Weighted Anderson clusters for the spin-(1, ½, 1) Heisenberg chain of linked isosceles triangles

Each cell n ∈ ℤ has spins aₙ, bₙ and cₙ of lengths 1, ½ and 1 (ħ = 1), and

H = Σₙ [aₙ·bₙ + bₙ·cₙ + 0.5 aₙ·cₙ + 2 cₙ·aₙ₊₁].

Bound the ground-state energy per cell, e, by sharing each coupling among its copies in a finite cluster, equally and then optimally.

Gaps come from the printed, rounded bounds.

If the translates of K add up to H, then e is at least K's lowest level. All bounds are verified and rounded outwards. On the consecutive sites a₁, b₁, c₁, a₂ (written a₁…a₂), equal shares give

K = a₁·b₁ + b₁·c₁ + (1/2) a₁·c₁ + 2 c₁·a₂.

For total spin ½, with a₁ + b₁ and a₁ + b₁ + c₁ of lengths (½, ½), (3/2, ½), (½, 3/2) or (3/2, 3/2), the matrix is [[−4, √2/6, 2√2/3, 0], [√2/6, 1/6, 0, 2√5/3], [2√2/3, 0, −25/6, √5/6], [0, 2√5/3, √5/6, −3/2]]. The sectors of K begin at −5.0674 for total spin ½ (4 multiplets), −4.097 for 3/2 (5), −1.197 for 5/2 (3) and 3.5 for 7/2 (1). The lowest is a root of 2λ⁴ + 19λ³ + 48λ² − 79. So e ≥ −5.068.

On a₁…b₂, equal shares give

K = (1/2) (a₁·b₁ + a₂·b₂ + a₁·c₁) + b₁·c₁ + 2 c₁·a₂.

For total spin 0, with a₁ + b₁ and a₁ + b₁ + c₁ of lengths (½, ½), (3/2, ½), (½, 3/2) or (3/2, 3/2), the matrix is [[−4, √2/6, 2√2/3, 0], [√2/6, −7/12, 0, 2√5/3], [2√2/3, 0, −41/12, √5/6], [0, 2√5/3, √5/6, −3/2]]. The sectors of K begin at −4.7351 for total spin 0 (4 multiplets), −4.702 for 1 (9), −4.208 for 2 (8), −1.290 for 3 (4) and 3.5 for 4 (1). The lowest is a root of 32λ⁴ + 304λ³ + 854λ² + 503λ − 578. So e ≥ −4.736.

The lowest multiplet has ⟨a₁·b₁⟩ = −0.97 and ⟨a₂·b₂⟩ = −0.45. To first order, moving part of a positive coupling to a copy with a higher mean raises the level. Optimizing and rounding gives

K = 0.47 a₁·b₁ + 0.53 a₂·b₂ + b₁·c₁ + 0.5 a₁·c₁ + 2 c₁·a₂.

For total spin 0, with a₁ + b₁ and a₁ + b₁ + c₁ of lengths (½, ½), (3/2, ½), (½, 3/2) or (3/2, 3/2), the matrix is [[−4, √2/6, 2√2/3, 0], [√2/6, −377/600, 0, 2√5/3], [2√2/3, 0, −2023/600, √5/6], [0, 2√5/3, √5/6, −3/2]]. The sectors of K begin at −4.720 for total spin 0, −4.716 for 1, −4.217 for 2, −1.297 for 3 and 3.5 for 4. So e ≥ −4.720.

Matrix-product states of bond dimension χ give e ≤ −4.093 (χ = 2), −4.555 (χ = 4), −4.595 (χ = 8), −4.599 (χ = 16) and −4.600 (χ = 32 to 48). For 10 of the 18 clusters tried, picked by their results, the table has the lower bound with equal shares, that level's total spin, and the bound with optimized shares. A gap is the distance to −4.600 as a fraction of |e| ≈ 4.600.

cluster | spins | states | equal shares | total spin | gap | optimized | gap | time
a₁…a₂ | 4 | 54 | −5.068 | ½ | 10% | −5.068 | 10% | 0.02 s
c₁…a₃ | 5 | 162 | −4.696 | ½ | 2.1% | −4.696 | 2.1% | 0.02 s
b₁…a₃ | 6 | 324 | −5.007 | 0 | 8.8% | −4.696 | 2.1% | 0.03 s
b₁…b₃ | 7 | 648 | −4.747 | ½ | 3.2% | −4.663 | 1.4% | 0.03 s
a₁…a₃ | 7 | 972 | −4.826 | 0 | 4.9% | −4.651 | 1.1% | 0.08 s
c₁…c₃ | 7 | 972 | −4.826 | 0 | 4.9% | −4.651 | 1.1% | 0.05 s
a₁…b₃ | 8 | 1944 | −4.764 | ½ | 3.6% | −4.645 | 0.98% | 0.1 s
b₁…a₄ | 9 | 5832 | −4.754 | ½ | 3.3% | −4.632 | 0.70% | 0.2 s
a₁…a₄ | 10 | 17496 | −4.754 | ½ | 3.3% | −4.626 | 0.57% | 1 s
c₁…c₄ | 10 | 17496 | −4.754 | ½ | 3.3% | −4.626 | 0.57% | 1 s

So −4.626 ≤ e ≤ −4.600. The lower bound comes from the row c₁…c₄, whose shares are listed below. On a₁…b₃ optimizing gains 0.119. With the rest kept equal, reweighting aₙ·bₙ and bₙ·cₙ alone recovers 85% of the unrounded gain; aₙ·cₙ alone, 0.1%; cₙ·aₙ₊₁ alone, 38% (separate gains need not add up).

On c₁…c₄, the rounded shares below, listed from left to right, prove e ≥ −4.626. At the optimum, some state of the lowest level gives all copies of a term one mean. The means are uncertified.

term | copies' means at equal shares | new shares | common mean at the optimum | trial state
aₙ·bₙ | −0.25, −0.66, −0.08 | 0.23, 0.57, 0.2 | −0.481 | −0.473
bₙ·cₙ | −0.67, −0.29, −0.98 | 0.47, 0.49, 0.04 | −0.496 | −0.473
aₙ·cₙ | 0.01, 0.04, −0.18 | 0.17, 0.26, 0.07 | 0.049 | 0.043
cₙ·aₙ₊₁ | −1.96, −1.76, −1.92 | 0.13, 1.16, 0.71 | −1.836 | −1.838

Periodic rings have the uncertified energies per cell −4.6950 for 2 cells (below [−4.626, −4.600]) and −4.5581 for 3 (above).

With coupling J on cₙ·aₙ₊₁, the cluster a₁…b₂ has these rounded best shares. The upper bounds use χ ≤ 16.

J | equal-share bound | shares of aₙ·bₙ | e ≥ | e ≤
0.5 | −2.382 | 0.75, 0.25 | −2.152 | −1.963
1 | −3.061 | 0.6, 0.4 | −2.954 | −2.805
3 | −6.659 | 0.36, 0.64 | −6.579 | −6.467
4 | −8.619 | 0.3, 0.7 | −8.474 | −8.378